Electrons at fillings 2/9, 4/11 and 4/7 of the n = 3 Landau level, above a metal gate

Spin-polarized electrons on the infinite plane are confined to the n = 3 Landau level, with ν particles per flux quantum. Lengths are in magnetic lengths ℓ, and energies in e²/ℓ. A metal plane at distance 2 gives each charge an opposite image. The pair potential is v(r) = 1/r − 1/√(r² + 16), with transform v̂(k) = 2π(1 − exp(−4k))/k. The level's form factor is F = 1 − (3/2)x + (3/8)x² − (1/48)x³, with x = k². We bound ε, the least interaction energy per particle less the uniform mean field, in this projected model.

Bounds are rounded outwards: lower ones and their terms down, and upper ones (the trial states' energies) up. Gaps and percentages come from the printed numbers.

The guiding centres Rⱼ have a structure factor s = ⟨|Σⱼ exp(ik·Rⱼ)|²⟩/N ≥ 0, averaged over angles and without the mean density's peak. Write x = k² and [f] = ∫s f exp(−x/2) dx. A particle has on average aₘ = 2ν − 2(−1)ᵐ + [Lₘ] ≥ 0 partners of relative angular momentum m, with Laguerre's Lₘ(x). The statistics make aₘ = 0 for even m. Pairs of holes can't be negative in number either, so aₘ ≥ 8 − 4/ν for odd m. With U = (1 − (3/2)x + (3/8)x² − (1/48)x³)² v̂/(4π), ε = ε₀ + [U]/2, where ε₀ = −½∫U exp(−x/2) dx = −0.264272, rounded down. Since s ≥ 0, any W ≤ U has [W] ≤ [U]. A certificate is a W whose moment the constraints bound from below. Interval arithmetic proves each inequality for all x > 0.

Those are the pair constraints. For three-fermion operators O, ⟨O†O + OO†⟩ ≥ 0 gives matrix conditions on the same unknowns. T2 is for a pair with odd m and a hole with angular momentum j about it, up to some m + j. Its diagonal is aₘ/4 + [ψ] ≥ 1, where ψ = 2(i!/(i + l)!) xˡ Lᵢ⁽ˡ⁾(x)² exp(−x/2), i = min(m, j) and l = |m − j|. T1 is for three particles, up to some total angular momentum, and starts with 3a₁ + a₃ ≥ 16 − 16/(3ν).

ν = 2/9.
W = 0.0652L₀ + 0.0301L₂ + 0.0069L₃ + 0.0317L₄ + 0.0159L₅ + 0.0472L₆ + 0.0095L₇ = 0.2065 − 0.6369x + 1.3075x²/2 − 1.5692x³/6 + 1.1517x⁴/24 − 0.4986x⁵/120 + 0.1137x⁶/720 − 0.0095x⁷/5040 ≤ U

x | 0.5 | 0.8 | 2 | 4.2 | 7 | 10 | 15
U | 0.0774 | 0.0005 | 0.1566 | 0.0127 | 0.5650 | 1.124 | 7.141
W | 0.0217 | −0.0002 | 0.1001 | 0.0126 | 0.4873 | 1.122 | 5.949

So [W] = 0.2838 − 0.413ν + 0.0069a₃ + 0.0159a₅ + 0.0095a₇, and ε ≥ −0.26428 + 0.09601 = −0.16827.

ν = 4/11.
W = 0.0465L₀ + 0.0294L₂ + 0.0224L₄ + 0.0065L₅ + 0.0411L₆ + 0.0061L₇ = 0.152 − 0.4702x + 0.9734x²/2 − 1.1901x³/6 + 0.8849x⁴/24 − 0.3812x⁵/120 + 0.0838x⁶/720 − 0.0061x⁷/5040 ≤ U

x | 0.5 | 0.8 | 2 | 4.9 | 7 | 11.2 | 15
U | 0.0774 | 0.0005 | 0.1566 | 0.0093 | 0.5650 | 0.5802 | 7.141
W | 0.0160 | −0.0001 | 0.0672 | 0.0089 | 0.5078 | 0.5772 | 6.428

So [W] = 0.2536 − 0.304ν + 0.0065a₅ + 0.0061a₇, and ε ≥ −0.26428 + 0.07152 = −0.19276.

ν = 4/7. Use T2 for m = 5 and j = 4, with ψ = (2/5)x(5 − 10x + 5x² − (5/6)x³ + (1/24)x⁴)² exp(−x/2). The optimum with pair constraints alone violates it, with a₅/4 + [ψ] = 0.681.
W = 0.0449L₀ + 0.0276L₂ + 0.0214L₄ + 0.007275L₅ + 0.0404L₆ + 0.0049L₇ + 0.0075ψ = 0.146475 − 0.453875x + 0.93765x²/2 − 1.13785x³/6 + 0.835275x⁴/24 − 0.352575x⁵/120 + 0.0747x⁶/720 − 0.0049x⁷/5040 + 0.0075ψ ≤ U

x | 0.5 | 0.8 | 2 | 4.6 | 7 | 10.2 | 15
U | 0.0774 | 0.0005 | 0.1566 | 0.00001 | 0.5650 | 1.064 | 7.141
W | 0.0167 | −0.0003 | 0.0684 | −0.0003 | 0.5026 | 1.062 | 7.125

So [W] = 0.09465 + 0.0054(a₅ − 1) + 0.0049(a₇ − 1) + 0.0075(a₅/4 + [ψ] − 1), and ε ≥ −0.26428 + 0.04732 = −0.21696.

Upper bounds come from Hartree–Fock states. Uniform occupation gives νε₀, and each density wave adds its direct energy less its exchange.

State | ν = 2/9 | ν = 4/11 | ν = 4/7
uniform occupation | −0.0587 | −0.0960 | −0.1510
stripes | −0.1301 (period 7) | −0.1633 (period 7.1) | −0.1976 (period 7.2)
triangular Wigner crystal | −0.1152 | −0.1387 | −0.1833 (of holes)
triangular crystal of 2-particle bubbles | −0.1436 | −0.1495 | −0.1819 (of holes)
triangular crystal of 3-particle bubbles | −0.1287 | −0.1661 | −0.1941 (of holes)
triangular crystal of 4-particle bubbles | −0.0945 | −0.1646 | −0.1977 (of holes)
triangular crystal of 5-particle bubbles | – | −0.1516 | −0.1940 (of holes)

Optimized lower bounds follow, first from the pair constraints up to a given m, and last with one group of them left out.

Constraints | ν = 2/9 | ν = 4/11 | ν = 4/7 | Time
s ≥ 0 alone | −0.2643 | −0.2643 | −0.2643 | –
m ≤ 1 | −0.2643 | −0.2643 | −0.2643 | 0.04 s
m ≤ 3 | −0.2643 | −0.2643 | −0.2643 | 0.04 s
m ≤ 5 | −0.2643 | −0.2643 | −0.2643 | 0.04 s
m ≤ 7 | −0.1681 | −0.1926 | −0.2178 | 0.1 s
m ≤ 11 | −0.1594 | −0.1912 | −0.2175 | 0.1 s
m ≤ 15 | −0.1593 | −0.1911 | −0.2175 | 0.2 s
m ≤ 19 | −0.1592 | −0.1911 | −0.2175 | 0.2 s
pairs and T1 to 15 | −0.1592 | −0.1903 | −0.2112 | 0.3 s
pairs and T2 to 4 | −0.1592 | −0.1908 | −0.2175 | 0.2 s
pairs and T2 to 10 | −0.1585 | −0.1838 | −0.2103 | 0.8 s
pairs and T1 to 15 and T2 to 16 | −0.1578 | −0.1821 | −0.2087 | 1.8 s
m ≤ 19 without the statistics' zeros | −0.1594 | −0.1913 | −0.2175 | –
m ≤ 19 without aₘ ≥ 0 | −0.1830 | −0.1978 | −0.2175 | –
m ≤ 19 without hole pairs | – | – | −0.2195 | –

With gaps relative to the best trial state's gain over uniform occupation:
At ν = 2/9, −0.1578 ≤ ε ≤ −0.1436 (17%); T1 and T2 close 9.0% of the gap that pairs leave.
At ν = 4/11, −0.1821 ≤ ε ≤ −0.1661 (23%); T1 and T2 close 36% of the gap that pairs leave.
At ν = 4/7, −0.2087 ≤ ε ≤ −0.1977 (24%); T1 and T2 close 44% of the gap that pairs leave.

The first amplitudes at the relaxations' optima are uncertified, and 0 means under 0.0005.

m | 1 | 3 | 5 | 7
pseudopotential Vₘ | 0.146 | 0.122 | 0.111 | 0.0826
ν = 2/9: aₘ with pair constraints | 0.88 | 0 | 0 | 0
with T1 and T2 | 0.96 | 0 | 0 | 0
in the best trial state | 1.00 | 0.02 | 0.12 | 0.41
ν = 4/11: aₘ with pair constraints | 2.03 | 0.34 | 0 | 0
with T1 and T2 | 1.64 | 0.81 | 0.33 | 0.09
in the best trial state | 1.52 | 0.70 | 0.70 | 1.21
ν = 4/7: aₘ with pair constraints | 2.50 | 1.98 | 1.00 | 1.00
with T1 and T2 | 2.38 | 1.85 | 1.58 | 1.35
in the best trial state | 2.38 | 1.86 | 1.83 | 1.94